Pairing of 14 active neutrons in the orbits above ¹⁰⁰Sn: quasi-spin bounds

Above a frozen core, the model keeps five levels (d5/2, g7/2, s1/2, d3/2, h11/2) at ε = 0, 0.2, 2.4, 2.6, 3 MeV, with room for 3, 4, 1, 2, 6 time-reversed pairs. Of the 14 neutrons, one in d5/2 and one in g7/2 stay unpaired (seniority 2), and their fixed energy 0.2 is left out. With p_j pairs in level j, and S₊ = Σ S_j₊ creating a pair in any state,
H = 0.4 p₂ + 4.8 p₃ + 5.2 p₄ + 6 p₅ − G S₊S₋, G = 0.1 MeV.
Bound the lowest energy E in this sector.

Bounds are rounded outwards (lower ones down, upper ones up), and the terms that go into them to the safe side. Gaps come from the printed numbers, unless stated otherwise.

Blocking leaves Ω = 2, 3, 1, 2, 6 places for 6 pairs. The levels are quasi-spins 1, 3/2, 1/2, 1, 3, with S_j₊S_j₋ = p_j(Ω_j − p_j + 1). The Fermi sea p = (2, 3, 1, 0, 0) gives E ≤ 6 − 0.1·(2·1 + 3·1 + 1·1) = 5.4. The total quasi-spin is ≤ 7, so its Casimir gives S₊S₋ ≤ 6·9 = 54 and E ≥ 6 − 0.1·54 = 0.6. The state φ that attains 54 fills each level to 3/7, and has energy (3/7)·52.4 − 5.4 ≤ 17.058.

Schur complement. The state φ draws 6 of 14 places without replacement, so its energy variance is (6·8/13)·[293.6/14 − (52.4/14)²] ≤ 25.7076. Orthogonal to φ the quasi-spin is ≤ 6, so S₊S₋ ≤ 5·8 and H ≥ 6 − 0.1·40 = 2. With φ's energy rounded down, the lower root of (17.0571 − E)(2 − E) = 25.7076 gives E ≥ 0.451.

Cauchy–Schwarz. Here the hole ordering S₊S₋ = S₋S₊ − 2 does better. With weights w = 0.0385, 0.0625, 0.1653, 0.2338, 0.4999 of sum 1, S₋S₊ ≤ Σ S_j₋S_j₊/w_j, so H ≥ Σ f_j(p_j) + 0.2 with convex f_j:
f₁ = −(0.1/0.0385)(p + 1)(2 − p), increments 0, 5.195
f₂ = 0.4 p − (0.1/0.0625)(p + 1)(3 − p), increments −1.200, 2.000, 5.200
f₃ = 4.8 p − (0.1/0.1653)(p + 1)(1 − p), increments 5.405
f₄ = 5.2 p − (0.1/0.2338)(p + 1)(2 − p), increments 5.200, 6.055
f₅ = 6 p − (0.1/0.4999)(p + 1)(6 − p), increments 5.200, 5.600, 6.000, 6.400, 6.800, 7.200
The 6 smallest increments end at 5.200 (next: 5.200) and give p = (2, 3, 0, 0, 1), so E ≥ 0 + 1.2 − 0.605 − 0.8555 + 3.9995 + 0.2 ≥ 3.939.

Barta. No off-diagonal element of H is positive, so E is at least the least local energy Hψ/ψ of any ψ > 0. With the amplitude Π x_j^p_j on each placement of the 6 pairs, Hψ/ψ = Σ 2ε_j p_j − G[6 + (Σ p_j/x_j)(Σ (Ω_j − p_j) x_j)]. For x = 1, 1, 0.3169, 0.1776, 0.1104, the five lowest of the 67 fillings p and the highest are
(2, 3, 1, 0, 0): 6 − 0.1·(6 + 8.1556·1.0176) ≥ 4.570
(2, 3, 0, 1, 0): 6.4 − 0.1·(6 + 10.6307·1.1569) ≥ 4.570
(0, 0, 0, 0, 6): 36 − 0.1·(6 + 54.3479·5.6721) ≥ 4.573
(2, 3, 0, 0, 1): 7.2 − 0.1·(6 + 14.058·1.2241) ≥ 4.879
(0, 0, 0, 1, 5): 35.2 − 0.1·(6 + 50.9205·5.6049) ≥ 6.059
(0, 2, 1, 2, 1): 22 − 0.1·(6 + 25.4749·3.552) ≥ 12.351
So E ≥ 4.570.

Pair vibrations (RPA). Close the lowest two levels, with five pairs and energy 1.2. Let b = S_j₋/√Ω_j above and S_j₊/√Ω_j below. Then b†b is at most the number of excitations and [b, b†] ≤ 1, so Bogoliubov's sum of squares for true bosons, if stable, still bounds H from below. The modes solve
2/z + 3/(z − 0.4) + 1/(4.8 − z) + 2/(5.2 − z) + 6/(6 − z) = 1/0.1.
At z = 4.4039 the left side is at most 0.4542 + 0.7493 + 2.5247 + 2.5123 + 3.7592 < 1/0.1, so this chemical potential is stable, and the roots below that are ≤ 0.1074 and 0.9087. Their shifts from the closed levels give the zero-point energy, and the extra pair counts at the chemical potential, so E ≥ 1.2 + 4.4039 − (0.1074 − 0) − (0.9087 − 0.4) ≥ 4.987.

The projected BCS state (S₁₊ + 0.92 S₂₊ + 0.1 S₃₊ + 0.048 S₄₊ + 0.025 S₅₊)⁶|blocked⟩/6! has a squared norm of about 0.0115, the t⁶ coefficient of (1 + t)² (1 + 0.8464 t)³ (1 + 0.01 t) (1 + 0.002304 t)² (1 + 0.000625 t)⁶. It has ⟨p⟩ ≈ 1.99, 2.98, 0.551, 0.265, 0.217 and, from unrounded values, Σ 2ε_j⟨p_j⟩ ≤ 6.51716 and ⟨S₊S₋⟩ ≥ 14.67194, so E ≤ 6.51716 − 0.1·14.67194 ≤ 5.0500. Barta's least and greatest local energies Hψ/ψ for a converged ψ > 0 (67 components, 10 ms) give 5.0384 ≤ E ≤ 5.0385, with ⟨p⟩ ≈ 1.99, 2.98, 0.551, 0.273, 0.211. That upper bound is a gain of 0.3615 MeV on the sea, of which this projected state misses 3.2%.

The column G = 0.1 gives the gap from each lower bound above to 5.0385, as a share of that gain. The other two use their own gains, and retuned, unrounded bounds.
method | G = 0.025 | G = 0.1 | G = 0.4 | time
Casimir | 9150% | 1228% | 158% | <1 ms
Schur | 17731% | 1269% | 110% | 1 ms
Cauchy–Schwarz | 1512% | 304% | 99.6% | 50 ms
Barta | 255% | 130% | 22% | 30 ms
bosons | 11% | 14% | 69% | 0.1 s